Forces and potentials from energy bounds for ¹A₁′, ³E′ and ¹E′ in He₄⁶⁺ (centred triangle, R = 1.25 bohr)

Two electrons move in the continuum around fixed nuclei: He(2), He(3) and He(4) form an equilateral triangle, at a distance R from He(1) at its centre, where R = 1.25. In atomic units Ĥ = h₁ + h₂ + 1/r₁₂, with h = −∇²/2 − 2/r_He(1) − 2/r_He(2) − 2/r_He(3) − 2/r_He(4). Energies omit the nuclear repulsion, 3·4/1.25 + 3·4/2.165 ≈ 15.143. The point group is D3h, with He(1) at (0, 0, 0), He(2) at (1.25, 0, 0), He(3) at (−0.63, 1.08, 0) and He(4) at (−0.63, −1.08, 0). In each of the sectors ¹A₁′ (totally symmetric), ³E′ (transforming like x) and ¹E′, the levels are E₀ ≤ E₁ ≤ …, with each multiplet counted once. What does an enclosure of E₀ prove about the exact state?

Bounds are rounded outwards (lower ones and ρ down, upper ones up), and the factor 2λ + 2c − s is rounded up. Relative widths come from the printed numbers.

Certified lower bounds on the levels of h include −6.872 (1a₁′), −5.339 (1e′), −4.448 (2a₁′) and −3.349 (2e′). Their sums bound the levels of Ĥ, as the repulsion is positive. Bazley's projection, 1/r₁₂ ≥ (Q r₁₂ Q)⁻¹ with Q spanned by the pairs of 21 orbitals, restores part of it:

sector | some low configurations without repulsion | Bazley's E₀ ≥ | Bazley's E₁ ≥
¹A₁′ | (1a₁′)² −13.744, 1a₁′ 2a₁′ −11.320, (1e′)² −10.678 | −12.673 | −10.429
³E′ | 1a₁′ 1e′ −12.211, 1a₁′ 2e′ −10.221, 1e′ 2a₁′ −9.787 | −11.546 | −9.601
¹E′ | 1a₁′ 1e′ −12.211, (1e′)² −10.678, 1a₁′ 2e′ −10.221 | −11.351 | −9.995

A normalized ψ of K correlated Gaussians has λ = ⟨Ĥ⟩ and r = (Ĥ − λ)ψ. Even with half its kinetic energy, h is certified to stay above −9.4. So with T the electrons' kinetic energy and any s > 0, Ĥ + c ≥ (T + s)/2 for c = 18.8 + s/2. Given ρ ≤ E₁ and μ ≥ ⟨r|(Ĥ + c)⁻¹|r⟩, the weighted Temple inequality bounds λ − E₀ by ε = μ(ρ + c)/(ρ − λ). Where Bazley's bound on E₀ is closer, ε is the distance to that. The part χ of ψ orthogonal to the exact state lies above ρ and has ⟨χ|Ĥ − E₀|χ⟩ ≤ ε, so ‖χ‖² ≤ b = ε/(ρ − λ) and ⟨χ|T|χ⟩ ≤ τ = 2ε + (2λ + 2c − s)b. By hydrogen's inequality ⟨χ|1/r|χ⟩ ≤ ‖χ‖‖∇χ‖, its 1/r₁₂ is at most √(bτ), and its Σ1/r over both electrons twice that. For an operator A ≥ 0, √⟨A⟩ obeys the triangle inequality, so the exact mean lies between the two values (√⟨ψ|A|ψ⟩ ± √⟨χ|A|χ⟩)², once the larger is divided by 1 − b. Each step is rounded outwards, with μ covering the rounding of λ, and each ± has one more unit in its last digit for the rounding of the root before it. Each Σ1/r is averaged over equivalent centres.

¹A₁′ has ρ = −10.429, s = 5 and c = 21.3. Some smaller bases give:

K | λ | μ | ε | b | τ | √(T in ψ) ± √τ | exact T
16 | −12.6126 | 0.00894 | 0.0446 | 0.0205 | 0.343 | 1.961 ± 0.587 | [1.8, 6.7]
32 | −12.61585 | 0.00135 | 0.00672 | 0.00308 | 0.0516 | 1.962 ± 0.229 | [3.0, 4.9]
64 | −12.616350 | 0.000122 | 0.000607 | 0.000278 | 0.00466 | 1.9627 ± 0.0684 | [3.58, 4.13]

At K = 128 (55 s), λ = −12.6163919 and μ = 1.01×10⁻⁵. Rounding up, ε = 0.0000502, b = 0.0000502/2.1873919 = 2.30×10⁻⁵, τ = 2·0.0000502 + 12.37·2.30×10⁻⁵ = 0.000385 and √(bτ) = 9.42×10⁻⁵.

A | mean in ψ | its root ± √(bound in χ) | exact mean | relative width
T | 3.85218 | 1.9627 ± 0.0198 | [3.77, 3.94] | 4.4%
1/r₁₂ | 1.017575 | 1.00875 ± 0.00972 | [0.998, 1.038] | 3.9%
Σ1/r_He(1) | 3.48185 | 1.8660 ± 0.0139 | [3.43, 3.54] | 3.2%
Σ1/r_He(2) | 1.75374 | 1.3243 ± 0.0139 | [1.717, 1.791] | 4.2%

³E′ has ρ = −9.601, s = 5 and c = 21.3. Some smaller bases give:

K | λ | μ | ε | b | τ | √(T in ψ) ± √τ | exact T
16 | −11.5262 | 0.0140 | 0.0198 | 0.0103 | 0.190 | 2.172 ± 0.437 | [3.0, 6.9]
32 | −11.5316 | 0.00227 | 0.0138 | 0.00715 | 0.132 | 2.174 ± 0.365 | [3.2, 6.5]
64 | −11.53250 | 0.000250 | 0.00152 | 0.000787 | 0.0145 | 2.174 ± 0.122 | [4.2, 5.3]

At K = 128 (52 s), λ = −11.532591 and μ = 3.75×10⁻⁵. Rounding up, ε = 0.000228, b = 0.000228/1.931591 = 0.000119, τ = 2·0.000228 + 14.54·0.000119 = 0.00219 and √(bτ) = 0.000511.

A | mean in ψ | its root ± √(bound in χ) | exact mean | relative width
T | 4.72492 | 2.1737 ± 0.0469 | [4.52, 4.94] | 8.9%
1/r₁₂ | 0.65665 | 0.8103 ± 0.0228 | [0.620, 0.695] | 11%
Σ1/r_He(1) | 2.70752 | 1.6455 ± 0.0321 | [2.60, 2.82] | 8.1%
Σ1/r_He(2) | 1.91652 | 1.3844 ± 0.0321 | [1.82, 2.01] | 9.9%

¹E′ has ρ = −9.995, s = 5 and c = 21.3. Some smaller bases give:

K | λ | μ | ε | b | τ | √(T in ψ) ± √τ | exact T
16 | −11.296 | 0.0208 | 0.055 | 0.0423 | 0.745 | 2.199 ± 0.865 | [1.7, 9.9]
32 | −11.3046 | 0.00348 | 0.0301 | 0.0230 | 0.406 | 2.201 ± 0.639 | [2.4, 8.3]
64 | −11.30599 | 0.000395 | 0.00341 | 0.00261 | 0.0460 | 2.201 ± 0.216 | [3.9, 5.9]

At K = 128 (49 s), λ = −11.306145 and μ = 5.40×10⁻⁵. Rounding up, ε = 0.000466, b = 0.000466/1.311145 = 0.000356, τ = 2·0.000466 + 14.99·0.000356 = 0.00627 and √(bτ) = 0.00150.

A | mean in ψ | its root ± √(bound in χ) | exact mean | relative width
T | 4.84556 | 2.2013 ± 0.0793 | [4.50, 5.21] | 15%
1/r₁₂ | 0.82315 | 0.9073 ± 0.0389 | [0.75, 0.90] | 18%
Σ1/r_He(1) | 2.79835 | 1.6728 ± 0.0549 | [2.61, 2.99] | 14%
Σ1/r_He(2) | 1.89636 | 1.3771 ± 0.0549 | [1.74, 2.06] | 17%

The total energy E is E₀ ∈ [λ − ε, λ] plus the centres' own [15.1425, 15.1426]. The virial theorem gives the force on a uniform stretch, −R dE/dR = E + ⟨T⟩:

state | E | E + ⟨T⟩ | dE/dR | the frame tends to
¹A₁′ | [2.5260, 2.5263] | [6.2960, 6.4663] | [−5.18, −5.03] | expand
³E′ | [3.6096, 3.6101] | [8.1296, 8.5501] | [−6.85, −6.50] | expand
¹E′ | [3.8358, 3.8365] | [8.3358, 9.0465] | [−7.24, −6.66] | expand

The exact means are ordered (with chains of overlapping ones in braces) as follows.
T: ¹A₁′ < {¹E′, ³E′}
1/r₁₂: ³E′ < ¹E′ < ¹A₁′
Σ1/r_He(1): {³E′, ¹E′} < ¹A₁′
Σ1/r_He(2): {¹A₁′, ¹E′, ³E′}, where ¹A₁′ lies below ³E′